Local energies for the quantum dimer model on a graph of ten sites and 18 bonds

The bonds ⟨ij⟩ are 1–2, 1–3, 1–4, 2–4, 2–5, 2–6, 3–4, 3–5, 3–7, 4–8, 5–8, 5–9, 6–8, 6–9, 6–10, 7–9, 8–10, 9–10. The states are the coverings of all sites by disjoint bonds. Each way of re-pairing two dimers has amplitude −t, and adds v to the energy of the covering that allows it. Enclose the lowest eigenvalue E₀ for
  (a) t = 1; v = 5
  (b) t = 3; v = −4
  (c) t = 3; v = −1

Bounds are rounded outwards (lower ones down, upper ones up). Percentages come from the rounded numbers as printed.

(a) No off-diagonal element is positive, so by Perron–Frobenius some ground state is nonnegative and has every symmetry. Up to the site permutation (1 10)(2 8)(3 9)(4 6), the amplitudes (with their weights) are ψ₁ on [1–2 3–4 5–8 6–10 7–9] (2), ψ₂ on [1–2 3–5 4–8 6–10 7–9] (2), ψ₃ on [1–2 3–7 4–8 5–9 6–10] (2), ψ₄ on [1–3 2–4 5–8 6–10 7–9] (2), ψ₅ on [1–3 2–5 4–8 6–10 7–9] (2). The weight w counts the configurations that share an amplitude. H is symmetric for the squared norm Σ wψ², and ⟨H⟩ = Σ wψ(Hψ)/Σ wψ². On the amplitudes, H acts as
  (Hψ)₁ = 10ψ₁ − ψ₂ − ψ₄
  (Hψ)₂ = −ψ₁ + 15ψ₂ − ψ₃ − ψ₅
  (Hψ)₃ = −ψ₂ + 5ψ₃
  (Hψ)₄ = −ψ₁ + 10ψ₄ − ψ₅
  (Hψ)₅ = −ψ₂ − ψ₄ + 10ψ₅
The row sums are 8, 12, 4, 8, 8, so E₀ ≥ 4 (Gershgorin).

For any positive ψ, the lowest level is a weighted average of the entry-by-entry ratios Hψ/ψ, as the overlap of ψ with that nonnegative ground state shows. So the least ratio is a lower bound (Barta), while ⟨H⟩ is an upper bound. ψ = (1, 1, 6, 1, 1) gives Hψ = (8, 7, 29, 8, 8), with ratios of about 8, 7, 4.83, 8, 8. The least gives E₀ ≥ 29/6 ≥ 4.8333, and ⟨H⟩ = (16 + 14 + 348 + 16 + 16)/(2 + 2 + 72 + 2 + 2) = 41/8 = 5.125.

ψ = (1, 2, 18, 1, 1) gives Hψ = (7, 10, 88, 8, 7), with ratios of about 7, 5, 4.89, 8, 7. The least gives E₀ ≥ 44/9 ≥ 4.8888, and ⟨H⟩ = (14 + 40 + 3168 + 16 + 14)/(2 + 8 + 648 + 2 + 2) = 1626/331 ≤ 4.9124.

ψ = (2, 9, 86, 1, 2) gives Hψ = (10, 45, 421, 6, 10), with ratios of about 5, 5, 4.90, 6, 5. The least gives E₀ ≥ 421/86 ≥ 4.8953, and ⟨H⟩ = (40 + 810 + 72412 + 12 + 40)/(8 + 162 + 14792 + 2 + 8) ≤ 4.8968.

Hence 4.8953 ≤ E₀ ≤ 4.8968, a gap of 1.5% of the trial energy's depth below the best unsymmetrized configuration (at 5). Numerically (uncertified) E₀ ≈ 4.89668, so the lower bound has 92% of the slack.

(b) Now
  (Hψ)₁ = −8ψ₁ − 3ψ₂ − 3ψ₄
  (Hψ)₂ = −3ψ₁ − 12ψ₂ − 3ψ₃ − 3ψ₅
  (Hψ)₃ = −3ψ₂ − 4ψ₃
  (Hψ)₄ = −3ψ₁ − 8ψ₄ − 3ψ₅
  (Hψ)₅ = −3ψ₂ − 3ψ₄ − 8ψ₅
The row sums are −14, −21, −7, −14, −14, so E₀ ≥ −21.

ψ = (3, 5, 2, 3, 3) gives Hψ = (−48, −84, −23, −42, −48), with ratios −16, −16.8, −11.5, −14, −16. The least gives E₀ ≥ −84/5 = −16.8, and ⟨H⟩ = (−288 − 840 − 92 − 252 − 288)/(18 + 50 + 8 + 18 + 18) = −110/7 ≤ −15.7142.

ψ = (8, 15, 4, 6, 8) gives Hψ = (−127, −240, −61, −96, −127), with ratios −15.875, −16, −15.25, −16, −15.875. The least gives E₀ ≥ −16, and ⟨H⟩ = (−2032 − 7200 − 488 − 1152 − 2032)/(128 + 450 + 32 + 72 + 128) = −6452/405 ≤ −15.9308.

ψ = (37, 70, 18, 28, 37) gives Hψ = (−590, −1116, −282, −446, −590), with ratios of about −15.95, −15.94, −15.67, −15.93, −15.95. The least gives E₀ ≥ −590/37 ≥ −15.9460, and ⟨H⟩ = (−43660 − 156240 − 10152 − 24976 − 43660)/(2738 + 9800 + 648 + 1568 + 2738) ≤ −15.9323.

Hence −15.9460 ≤ E₀ ≤ −15.9323, a gap of 0.35% of the trial energy's depth below the best unsymmetrized configuration (at −12). Numerically E₀ ≈ −15.9325, so the lower bound has 99% of the slack.

(c) Now
  (Hψ)₁ = −2ψ₁ − 3ψ₂ − 3ψ₄
  (Hψ)₂ = −3ψ₁ − 3ψ₂ − 3ψ₃ − 3ψ₅
  (Hψ)₃ = −3ψ₂ − ψ₃
  (Hψ)₄ = −3ψ₁ − 2ψ₄ − 3ψ₅
  (Hψ)₅ = −3ψ₂ − 3ψ₄ − 2ψ₅
The row sums are −8, −12, −4, −8, −8, so E₀ ≥ −12.

ψ = (3, 4, 2, 3, 3) gives Hψ = (−27, −36, −14, −24, −27), with ratios −9, −9, −7, −8, −9. The least gives E₀ ≥ −9, and ⟨H⟩ = (−162 − 288 − 56 − 144 − 162)/(18 + 32 + 8 + 18 + 18) = −406/47 ≤ −8.6382.

ψ = (9, 12, 5, 8, 9) gives Hψ = (−78, −105, −41, −70, −78), with ratios of about −8.67, −8.75, −8.2, −8.75, −8.67. The least gives E₀ ≥ −35/4 = −8.75, and ⟨H⟩ = (−1404 − 2520 − 410 − 1120 − 1404)/(162 + 288 + 50 + 128 + 162) = −3429/395 ≤ −8.6810.

ψ = (52, 69, 27, 47, 52) gives Hψ = (−452, −600, −234, −406, −452), with ratios of about −8.69, −8.70, −8.67, −8.64, −8.69. The least gives E₀ ≥ −200/23 ≥ −8.6957, and ⟨H⟩ = (−47008 − 82800 − 12636 − 38164 − 47008)/(5408 + 9522 + 1458 + 4418 + 5408) ≤ −8.6829.

Hence −8.6957 ≤ E₀ ≤ −8.6829, a gap of 0.23% of the trial energy's depth below the best unsymmetrized configuration (at −3). Numerically E₀ ≈ −8.6831, so the lower bound has 98% of the slack.